When does the tail 1/r⁶ + 1/r¹² outside a hard core first bind in four dimensions, ℓ = 0? Pointwise and averaged bounds

Take H = −∇² − g v(r) (ħ = 1, mass ½) in the continuum in four dimensions, with v(r) = 1/r⁶ + 1/r¹² outside a hard core at r = 1, where the wavefunction vanishes. Bound states with ℓ = 0 appear at g = g₁, g₂, …. Write the radial function at zero energy as f/r², and bound g₁ by iterating from f₀ = 1. Compare the start 1 − 1/r², and the case of ℓ = 1.

Bounds are rounded outwards (lower ones down, upper ones up), and Temple's parameter ρ is rounded down. Errors and gaps come from the printed numbers.

Let h = Gf be the bounded solution of −h″ + h′/r = v f with h(1) = 0. G has a positive kernel and eigenvalues 1/gⱼ, so g₁ lies between the extremes of f/Gf for any positive f (Collatz–Wielandt). Put fₙ₊₁ = Gfₙ.

v f₀ = 1/r⁶ + 1/r¹²
f₁ = 1/20 − 1/(24r⁴) − 1/(120r¹⁰)
f₀/f₁ has its minimum 1/(1/20) = 20 at r = ∞, and diverges at r = 1. Indeed f₀ − 20f₁ = z⁴(5 + z⁶)/6 ≥ 0, with z = 1/r.
v f₁ = 1/(20r⁶) − 1/(24r¹⁰) + 1/(20r¹²) − 1/(20r¹⁶) − 1/(120r²²)
f₂ = 107/61600 − 1/(480r⁴) + 1/(1920r⁸) − 1/(2400r¹⁰) + 1/(4480r¹⁴) + 1/(52800r²⁰)
f₁/f₂ has its minimum (1/20)/(107/61600) = 3080/107 ≈ 28.785 at r = ∞, and has its maximum, from the slopes, (1/4)/(17/3520) = 880/17 ≈ 51.765 at r = 1. Indeed f₁ − (3080/107)f₂ = z⁴(1 − z²)(470 + 470z² + 85z⁴ + 179z⁶ + 179z⁸ + 14z¹⁰ + 14z¹² + 14z¹⁴)/25680 ≥ 0, with z = 1/r. Then f₃ and f₄ are found in the same way, but not written out.

G is symmetric, so aᵢ₊ⱼ = ∫₁^∞ v fᵢ fⱼ dr/r depends only on i + j, and each aₖ/aₖ₊₁ is a Rayleigh quotient above g₁.
a₀ = 1/6 + 1/12 = 1/4 = 0.25
a₁ = 1/120 − 1/240 + 1/240 − 1/320 − 1/2640 = 17/3520 ≈ 0.004829545, a₀/a₁ = 880/17 ≈ 51.76471
a₂ = 6921/51251200 ≈ 0.0001350407, a₁/a₂ = 247520/6921 ≈ 35.76362
a₃ ≈ 3.9797037×10⁻⁶, a₂/a₃ = 123332220/3634649 ≈ 33.93236
a₄ ≈ 1.1860623×10⁻⁷, a₃/a₄ ≈ 33.55392

Temple's inequality needs a number ρ ≤ g₂. Here Tr G = ∫₁^∞ r v (1 − 1/r²) dr/2 = 1/20 = 0.05, so g₁ ≤ a₁/a₂ ≤ 35.77 gives g₂ ≥ 1/(1/20 − 1/35.77) ≥ 45.3. Likewise Tr G² = 3/3080 ≈ 0.00097403 gives g₂ ≥ 72. With ρ = 72, g₁ ≥ (ρaₖ₊₁ − aₖ)/(ρaₖ₊₂ − aₖ₊₁) if the numerator is positive, and k = 0 gives about 0.0977273/0.00489339. The row for fₙ gives the extremes of fₙ₋₁/fₙ, and then Temple's lower and Rayleigh's upper bound from the unrounded moments up to a₂ₙ, each pair with its relative gap.

iterate | least ratio | greatest | gap/g₁ | Temple | Rayleigh | gap/g₁
f₁ | 20.0 | none | open | 19.9 | 35.8 | 48%
f₂ | 28.7 | 51.8 | 69% | 33.22 | 33.56 | 1.0%
f₃ | 32.0 | 35.8 | 11% | 33.421 | 33.4413 | 0.061%
f₄ | 33.02 | 33.94 | 2.8% | 33.43270 | 33.43399 | 0.0039%

A validated node count gives 33.433469 < g₁ < 33.433470, and g₂ ≈ 129.0. Measured from the middle of that interval, the last step divided the least ratio's error by 3.5 and Rayleigh's by 15. Knowing g₂ ≥ 128 would raise Temple's bound at f₂ to 33.419, and cut its error from 0.64% to 0.043%.

Starting instead from f₀ = 1 − 1/r²:
v f₀ = 1/r⁶ − 1/r⁸ + 1/r¹² − 1/r¹⁴
f₁ = 13/560 − 1/(24r⁴) + 1/(48r⁶) − 1/(120r¹⁰) + 1/(168r¹²)
f₀/f₁ has an interior minimum just above 32.3 at r ≈ 1.2, and has its maximum 1/(13/560) = 560/13 ≈ 43.077 at r = ∞.
v f₁ = 13/(560r⁶) − 1/(24r¹⁰) + 37/(840r¹²) − 1/(20r¹⁶) + 3/(112r¹⁸) − 1/(120r²²) + 1/(168r²⁴)
f₂ = 5993/8870400 − 13/(13440r⁴) + 1/(1920r⁸) − 37/(100800r¹⁰) + 1/(4480r¹⁴) − 1/(10752r¹⁶) + 1/(52800r²⁰) − 1/(88704r²²)
f₁/f₂ has an interior minimum just above 33.2 at r ≈ 1.2, and has its maximum (13/560)/(5993/8870400) = 15840/461 ≈ 34.360 at r = ∞.
a₀ = 1/6 − 1/4 + 1/10 + 1/12 − 1/7 + 1/16 = 11/560 ≈ 0.01964286
a₁ = 23663/40360320 ≈ 0.0005862937, a₀/a₁ = 792792/23663 ≈ 33.50344
a₂ ≈ 0.000017529642, a₁/a₂ = 6034065/180413 ≈ 33.44584
So a₁/a₂ gives g₁ ≤ 33.446, an error of 0.037% instead of 7.1%, and f₁/f₂ lies between 33.20 and 34.37, a gap of 3.5% instead of 69%.

For ℓ = 1, the radial function is f/r³, −h″ + 3h′/r = v f with h(1) = 0, and aᵢ₊ⱼ = ∫₁^∞ v fᵢ fⱼ dr/r³. From f₀ = 1:
v f₀ = 1/r⁶ + 1/r¹²
f₁ = 43/1120 − 1/(32r⁴) − 1/(140r¹⁰)
f₀/f₁ has its minimum 1/(43/1120) = 1120/43 ≈ 26.047 at r = ∞, and diverges at r = 1. Indeed f₀ − (1120/43)f₁ = z⁴(35 + 8z⁶)/43 ≥ 0, with z = 1/r.
v f₁ = 43/(1120r⁶) − 1/(32r¹⁰) + 43/(1120r¹²) − 43/(1120r¹⁶) − 1/(140r²²)
f₂ = 5539/5644800 − 43/(35840r⁴) + 1/(3072r⁸) − 43/(156800r¹⁰) + 43/(282240r¹⁴) + 1/(67200r²⁰)
f₁/f₂ has its minimum (43/1120)/(5539/5644800) = 216720/5539 ≈ 39.126 at r = ∞, and has its maximum, from the slopes, (11/56)/(283/112896) = 22176/283 ≈ 78.360 at r = 1. Indeed f₁ − (216720/5539)f₂ = z⁴(1 − z²)(194705 + 194705z² + 36680z⁴ + 81184z⁶ + 81184z⁸ + 7224z¹⁰ + 7224z¹² + 7224z¹⁴)/12407360 ≥ 0, with z = 1/r.
a₀ = 1/8 + 1/14 = 11/56 ≈ 0.1964286
a₁ = 43/8960 − 1/384 + 43/15680 − 43/20160 − 1/3360 = 283/112896 ≈ 0.002506732, a₀/a₁ = 22176/283 ≈ 78.36042
a₂ = 453287/9457975296 ≈ 0.00004792643, a₁/a₂ = 23708608/453287 ≈ 52.30375
a₃ ≈ 9.7750253×10⁻⁷, a₂/a₃ ≈ 49.02947
a₄ ≈ 2.0251046×10⁻⁸, a₃/a₄ ≈ 48.26924
Tr G² = 1103/2257920 ≈ 0.00048850 and g₁ ≤ a₁/a₂ ≤ 52.31 allow ρ = 90.1. Temple's quotient at f₂ is about 0.0000401465/(8.47117×10⁻⁷), so the moments give 47.39 ≤ g₁ ≤ 48.27, while f₁/f₂ lies between 39.1 and 78.4. These gaps are 1.8% and 82% of the node count's g₁ ≈ 47.98.